Uncertainty principles compared for a quadratic-plus-sextic potential in two dimensions

(a) A particle in two dimensions has H = −∇² + V with V = 2r⁶ + r²/2 (ħ²/2m = 1). E₀ is its lowest energy with angular momentum ℓ = 2. Find which inequalities for the kinetic energy T bound E₀, and how well.
(b) As in (a), with V = 2r⁶ + 4r².
(c) As in (a), with V = 2r⁶ + 9r².

Bounds are rounded outwards (lower ones down, upper ones up). Gaps and percentages come from the rounded numbers as printed.

(a) Writing ψ = r²e^(2iθ)f(r) makes f a radial function in 6 dimensions, with ∇²f = f″ + 5f′/r and weight r⁵.

The radial field r^q has divergence (q + 5)r^(q − 1), so Cauchy–Schwarz gives 4T⟨r^(2q)⟩ ≥ (q + 5)²⟨r^(q − 1)⟩². The power means ⟨r^k⟩^(1/k) grow with k.

Hardy, q = −1. T ≥ 4⟨1/r²⟩, so H ≥ U = 2r⁶ + r²/2 + 4/r², and
  r²(U − 317/50) = 2r⁸ + r⁴/2 − 317r²/50 + 4 = 2(r⁴ − 3/4)² + (7/2)(r² − 317/350)² + 17/4375 ≥ 0
gives E₀ ≥ 317/50 = 6.34.

Coulomb, q = 0. With s = 1/⟨1/r⟩, T ≥ 25/(4s²), while ⟨r⁶⟩ ≥ s⁶ and ⟨r²⟩ ≥ s². So ⟨H⟩ ≥ F = 2s⁶ + s²/2 + 25/(4s²), and
  s²(F − 69/8) = 2s⁸ + s⁴/2 − 69s²/8 + 25/4 = (s² − 1)²(2s⁴ + 31s²/8 + 25/4) + s⁶/8 ≥ 0
gives E₀ ≥ 69/8 > 8.62.

Heisenberg, q = 1. With s = √⟨r²⟩, T ≥ 9/s², while ⟨r⁶⟩ ≥ s⁶ and ⟨r²⟩ = s². So ⟨H⟩ ≥ F = 2s⁶ + s²/2 + 9/s², and
  s²(F − 34/3) = 2s⁸ + s⁴/2 − 34s²/3 + 9 = 2(s⁴ − 6/5)² + (425/81)(s² − 27/25)² + 43s⁴/810 ≥ 0
gives E₀ ≥ 34/3 > 11.33.

Upper bound. The mean energy of any trial state is at least E₀. The state f = e^(−ar²/2) has ⟨rⁿ⁺²⟩/⟨rⁿ⟩ = (n + 6)/(2a), and kinetic energy 3a. So ⟨H⟩ = 3a + 120/a³ + 3/(2a), which has a minimum near a = 3.35, and a = 7/2 gives E₀ ≤ 21/2 + 960/343 + 3/7 = 9417/686 < 13.73.

A more flexible state does better. Take f = (1 + 3r²/2)φ with φ = e^(−9r²/4), so that f′/φ = −27r³/4 − 3r/2. Averaging over the normalized φ², ⟨rⁿ⁺²⟩/⟨rⁿ⟩ = (n + 6)/9, so ⟨r²⟩ = 2/3, ⟨r⁴⟩ = 16/27, ⟨r⁶⟩ = 160/243, ⟨r⁸⟩ = 640/729 and ⟨r¹⁰⟩ = 8960/6561. Then
  norm = ⟨9r⁴/4 + 3r² + 1⟩ = 4/3 + 2 + 1 = 13/3
  kinetic = ⟨729r⁶/16 + 81r⁴/4 + 9r²/4⟩ = 30 + 12 + 3/2 = 87/2
  potential = ⟨9r¹⁰/2 + 6r⁸ + 25r⁶/8 + 3r⁴/2 + r²/2⟩ = 4480/729 + 1280/243 + 500/243 + 8/9 + 1/3 = 10711/729
and E₀ ≤ (87/2 + 10711/729)/(13/3) = 84845/6318 < 13.43.

So 11.33 ≤ E₀ ≤ 13.43, a gap of 16% of the height above the bottom of the well. Numerically (uncertified) E₀ ≈ 13.345. On the same scale the lower bounds 6.34, 8.62 and 11.33 miss it by 52%, 35% and 15%, and the upper bounds 13.73 and 13.43 by 2.9% and 0.64%.

(b) Hardy, q = −1. T ≥ 4⟨1/r²⟩, so H ≥ U = 2r⁶ + 4r² + 4/r², and
  r²(U − 82/9) = 2r⁸ + 4r⁴ − 82r²/9 + 4 = 2(r⁴ − 1/2)² + 6(r² − 41/54)² + 10/243 ≥ 0
gives E₀ ≥ 82/9 > 9.11.

Coulomb, q = 0. With s = 1/⟨1/r⟩, T ≥ 25/(4s²), while ⟨r⁶⟩ ≥ s⁶ and ⟨r²⟩ ≥ s². So ⟨H⟩ ≥ F = 2s⁶ + 4s² + 25/(4s²), and
  s²(F − 59/5) = 2s⁸ + 4s⁴ − 59s²/5 + 25/4 = (s² − 1)²(2s⁴ + 4s² + 1/5) + (49/5)(s² − 11/14)² ≥ 0
gives E₀ ≥ 59/5 = 11.8.

Heisenberg, q = 1. With s = √⟨r²⟩, T ≥ 9/s², while ⟨r⁶⟩ ≥ s⁶ and ⟨r²⟩ = s². So ⟨H⟩ ≥ F = 2s⁶ + 4s² + 9/s², and
  s²(F − 119/8) = 2s⁸ + 4s⁴ − 119s²/8 + 9 = (s² − 1)²(2s⁴ + 4s² + 239/32) + (81/32)(s² − 7/9)² ≥ 0
gives E₀ ≥ 119/8 > 14.87.

Upper bound. The state f = e^(−ar²/2) has ⟨rⁿ⁺²⟩/⟨rⁿ⟩ = (n + 6)/(2a), and kinetic energy 3a. So ⟨H⟩ = 3a + 120/a³ + 12/a, which has a minimum near a = 3.62, and a = 7/2 gives E₀ ≤ 21/2 + 960/343 + 24/7 = 11475/686 < 16.73.

A more flexible state does better. Take f = (1 + 2r²)φ with φ = e^(−5r²/2), so that f′/φ = −10r³ − r. Averaging over the normalized φ², ⟨rⁿ⁺²⟩/⟨rⁿ⟩ = (n + 6)/10, so ⟨r²⟩ = 3/5, ⟨r⁴⟩ = 12/25, ⟨r⁶⟩ = 12/25, ⟨r⁸⟩ = 72/125 and ⟨r¹⁰⟩ = 504/625. Then
  norm = ⟨4r⁴ + 4r² + 1⟩ = 48/25 + 12/5 + 1 = 133/25
  kinetic = ⟨100r⁶ + 20r⁴ + r²⟩ = 48 + 48/5 + 3/5 = 291/5
  potential = ⟨8r¹⁰ + 8r⁸ + 18r⁶ + 16r⁴ + 4r²⟩ = 4032/625 + 576/125 + 216/25 + 192/25 + 12/5 = 18612/625
and E₀ ≤ (291/5 + 18612/625)/(133/25) = 54987/3325 < 16.54.

So 14.87 ≤ E₀ ≤ 16.54, a gap of 10% of the height above the bottom of the well. Numerically (uncertified) E₀ ≈ 16.490. On the same scale the lower bounds 9.11, 11.80 and 14.87 miss it by 45%, 28% and 9.8%, and the upper bounds 16.73 and 16.54 by 1.5% and 0.30%.

(c) Hardy, q = −1. T ≥ 4⟨1/r²⟩, so H ≥ U = 2r⁶ + 9r² + 4/r², and
  r²(U − 312/25) = 2r⁸ + 9r⁴ − 312r²/25 + 4 = (r² − 3/5)²(2r⁴ + 64r²/27 + 100/9) + 4r⁶/135 + r⁴/75 ≥ 0
gives E₀ ≥ 312/25 = 12.48.

Coulomb, q = 0. With s = 1/⟨1/r⟩, T ≥ 25/(4s²), while ⟨r⁶⟩ ≥ s⁶ and ⟨r²⟩ ≥ s². So ⟨H⟩ ≥ F = 2s⁶ + 9s² + 25/(4s²), and
  s²(F − 127/8) = 2s⁸ + 9s⁴ − 127s²/8 + 25/4 = (s² − 3/4)²(2s⁴ + 3s² + 239/40) + (32/5)(s² − 43/64)² ≥ 0
gives E₀ ≥ 127/8 = 15.875.

Heisenberg, q = 1. With s = √⟨r²⟩, T ≥ 9/s², while ⟨r⁶⟩ ≥ s⁶ and ⟨r²⟩ = s². So ⟨H⟩ ≥ F = 2s⁶ + 9s² + 9/s², and
  s²(F − 486/25) = 2s⁸ + 9s⁴ − 486s²/25 + 9 = 2(s⁴ − 3/4)² + 12(s² − 81/100)² + 9/5000 ≥ 0
gives E₀ ≥ 486/25 = 19.44.

Upper bound. The state f = e^(−ar²/2) has ⟨rⁿ⁺²⟩/⟨rⁿ⟩ = (n + 6)/(2a), and kinetic energy 3a. So ⟨H⟩ = 3a + 120/a³ + 27/a, which has a minimum near a = 4.04, and a = 4 gives E₀ ≤ 12 + 15/8 + 27/4 = 165/8 = 20.625.

A more flexible state does better. Take f = (1 + r²)φ with φ = e^(−5r²/2), so that f′/φ = −5r³ − 3r. Averaging over the normalized φ², ⟨rⁿ⁺²⟩/⟨rⁿ⟩ = (n + 6)/10, so ⟨r²⟩ = 3/5, ⟨r⁴⟩ = 12/25, ⟨r⁶⟩ = 12/25, ⟨r⁸⟩ = 72/125 and ⟨r¹⁰⟩ = 504/625. Then
  norm = ⟨r⁴ + 2r² + 1⟩ = 12/25 + 6/5 + 1 = 67/25
  kinetic = ⟨25r⁶ + 30r⁴ + 9r²⟩ = 12 + 72/5 + 27/5 = 159/5
  potential = ⟨2r¹⁰ + 4r⁸ + 11r⁶ + 18r⁴ + 9r²⟩ = 1008/625 + 288/125 + 132/25 + 216/25 + 27/5 = 14523/625
and E₀ ≤ (159/5 + 14523/625)/(67/25) = 34398/1675 < 20.537.

So 19.440 ≤ E₀ ≤ 20.537, a gap of 5.3% of the height above the bottom of the well. Numerically (uncertified) E₀ ≈ 20.5129. On the same scale the lower bounds 12.480, 15.875 and 19.440 miss it by 39%, 23% and 5.2%, and the upper bounds 20.625 and 20.537 by 0.55% and 0.12%.